Cutting a 13-site piece of the square lattice into fragments: lower bounds in the attractive Hubbard model

The sites, with one orbital each, lie on a square grid:

 1   2   3   4
 5   6   7   8   9
    10  11  12  13

The 18 nearest-neighbour bonds are 1–2–3–4, 5–6–7–8–9, 10–11–12–13, 1–5, 2–6, 3–7, 4–8, 6–10, 7–11, 8–12 and 9–13. The Hamiltonian is H = −t Σ hᵢⱼ + Σ εᵢnᵢ + U Σ nᵢ↑nᵢ↓, where hᵢⱼ = Σσ (c†ᵢσ cⱼσ + h.c.) hops along a bond. Here t = 1 and U = −2, so energies are in units of t. The site energy εᵢ is 3 on sites 3 and 11, and 0 elsewhere.

We bound E₀, the lowest energy of this finite lattice model with 13 electrons, using interacting pieces of at most six sites.

Bounds are rounded outwards (lower ones down, upper ones up). Gaps and percentages come from the printed numbers.

From above, the best determinant found gives −22.026 and a matrix-product state of bond dimension 200 gives E₀ ≤ −22.527, with a hopping energy of −14.3. For a lower bound, put xᵢ = nᵢ − 1 and qᵢ = xᵢ²/2. Since Σxᵢ = 0, the on-site terms equal −2Σqᵢ + 3x₃ + 3x₁₁ + 6, and any multiple μΣxᵢ can be subtracted. If H is cut into pieces, E₀ is at least the sum of their lowest eigenvalues, each taken over all electron numbers N and spins S (Anderson's bound).

Start with the squares. Each term is shared equally among those of the six pieces that contain it. Here μ = 0, which leaves a constant of 6. Like pieces share a row.

piece | how many | N, S | energy ≥
−(h₁₂ + h₁₅ + h₅₆) − (1/2)h₂₆ − 2(q₁ + q₅) − q₂ − (2/3)q₆ | 2 | 4, 0 | −5.8023
−h₂₃ − (1/2)(h₂₆ + h₃₇ + h₆₇) − (q₂ + q₃) − (2/3)q₆ − (1/2)q₇ + (3/2)x₃ | 2 | 4, 0 | −4.7244
−(h₃₄ + h₄₈) − (1/2)(h₃₇ + h₇₈) − q₃ − 2q₄ − (1/2)q₇ − (2/3)q₈ + (3/2)x₃ | 2 | 4, 0 | −5.6626

So E₀ ≥ 6 − 2×5.8023 − 2×4.7244 − 2×5.6626 = −26.3786. The pieces' ground states disagree: ⟨h₂₆⟩ is −0.26 in {1, 2, 5, 6} but 0.67 in {2, 3, 6, 7} (the symmetry-averaged trial state has 0.60), and ⟨q₇⟩ is 0.348 in {2, 3, 6, 7} but 0.429 in {6, 7, 10, 11} (the trial state has 0.278). Moving a little of a term to the piece where it contributes the higher energy raises the sum.

The next table tunes the shares, then adds a free-electron piece that spans the whole graph (its minimum is −Σ|one-electron levels|), and then lets overlapping pieces trade terms Sᵢ·Sⱼ, xᵢxⱼ and longer hops that cancel in the sum. Each entry has its own tuned μ.

pieces | how many | sites in each | equal | tuned | free piece | trades | gap/hopping energy | seconds
bonds | 18 | 2 | −38.94 | −37.74 | −26.06 | −26.06 | 25% | 1.2
stars (a site and its neighbours) | 13 | 3–5 | −28.50 | −25.67 | −24.66 | −24.46 | 14% | 5.3
connected triples | 36 | 3 | −31.43 | −29.14 | −25.23 | −25.10 | 18% | 4.7
squares | 6 | 4 | −26.38 | −25.46 | −24.37 | −24.34 | 13% | 0.9
connected sets of four | 70 | 4 | −30.47 | −24.84 | −24.25 | −24.08 | 11% | 41
fused squares (joined in pairs where they share a bond) | 6 | 6 | −25.95 | −24.16 | −23.87 | −23.72 | 8.3% | 16

For the fused squares, the three steps remove 52%, 8% and 4% of the equal shares' gap.

Here is a whole certificate on the fused squares, with the shares from the column “free piece” rounded. Here μ = −0.02, which leaves a constant of 6. Copies are images under the symmetry (1↔13, 2↔12, 3↔11, 4↔10, 5↔9, 6↔8). A piece's slack is its mean in the symmetry-averaged trial state less its bound.

piece | copies | N, S | energy ≥ | slack
−0.91h₁₂ − 0.95h₁₅ − 0.18h₂₃ − 0.64h₂₆ − 0.01h₃₇ − 0.68h₅₆ − 0.07h₆₇ − 2(q₁ + q₂ + q₅) + 0.34q₃ − 0.58q₆ + 0.01q₇ + 0.03x₁ − 0.04(x₂ + x₆) + 0.17x₃ + 0.01(x₅ + x₇) | 2 | 6, 0 | −5.598 | 0.141
−0.44h₂₃ − 0.01h₂₆ − 0.56h₃₄ − 0.52h₃₇ − 0.42h₄₈ − 0.09h₆₇ − 0.32h₇₈ − 2.32q₃ − 1.59q₄ + 0.04q₆ − 0.97q₇ − 0.95q₈ + 0.07x₂ + 1.22x₃ + 0.01(x₄ + x₇) − 0.02x₆ − 0.05x₈ | 2 | 6, 0 | −5.044 | 0.358
−0.05(h₂₆ + h₁₀,₁₁) − 0.01h₃₇ − 0.09h₆₇ − 0.14h₆,₁₀ − 0.03h₇,₁₁ + 0.01q₃ − 0.51q₆ − 0.04q₇ − 0.41q₁₀ − 0.03q₁₁ + 0.01x₃ + 0.03x₁₁ | 2 | 6, 0 | −0.744 | 0.085
−0.09(h₁₂ + h₁₂,₁₃) − 0.05(h₁₅ + h₉,₁₃) − 0.38(h₂₃ + h₁₁,₁₂) − 0.3(h₂₆ + h₈,₁₂) − 0.39(h₃₄ + h₁₀,₁₁) − 0.43(h₃₇ + h₆₇ + h₇₈ + h₇,₁₁) − 0.44(h₄₈ + h₆,₁₀) − 0.32(h₅₆ + h₈₉) − 0.01(x₁ + x₂ + x₁₂ + x₁₃) + 1.59(x₃ + x₁₁) + 0.01(x₄ + x₅ + x₉ + x₁₀) + 0.13(x₆ + x₈) − 0.02x₇ | 1 | free | −7.130 | 0.208

So E₀ ≥ 6 − 2×5.598 − 2×5.044 − 2×0.744 − 7.130 = −23.902. The slacks of all copies add up to 1.376, which is this certificate's gap up to rounding, and 52% of that lies in the piece on {2, 3, 4, 6, 7, 8} and its image. The best entry in the table of all the cuts gives −23.72 ≤ E₀ ≤ −22.527.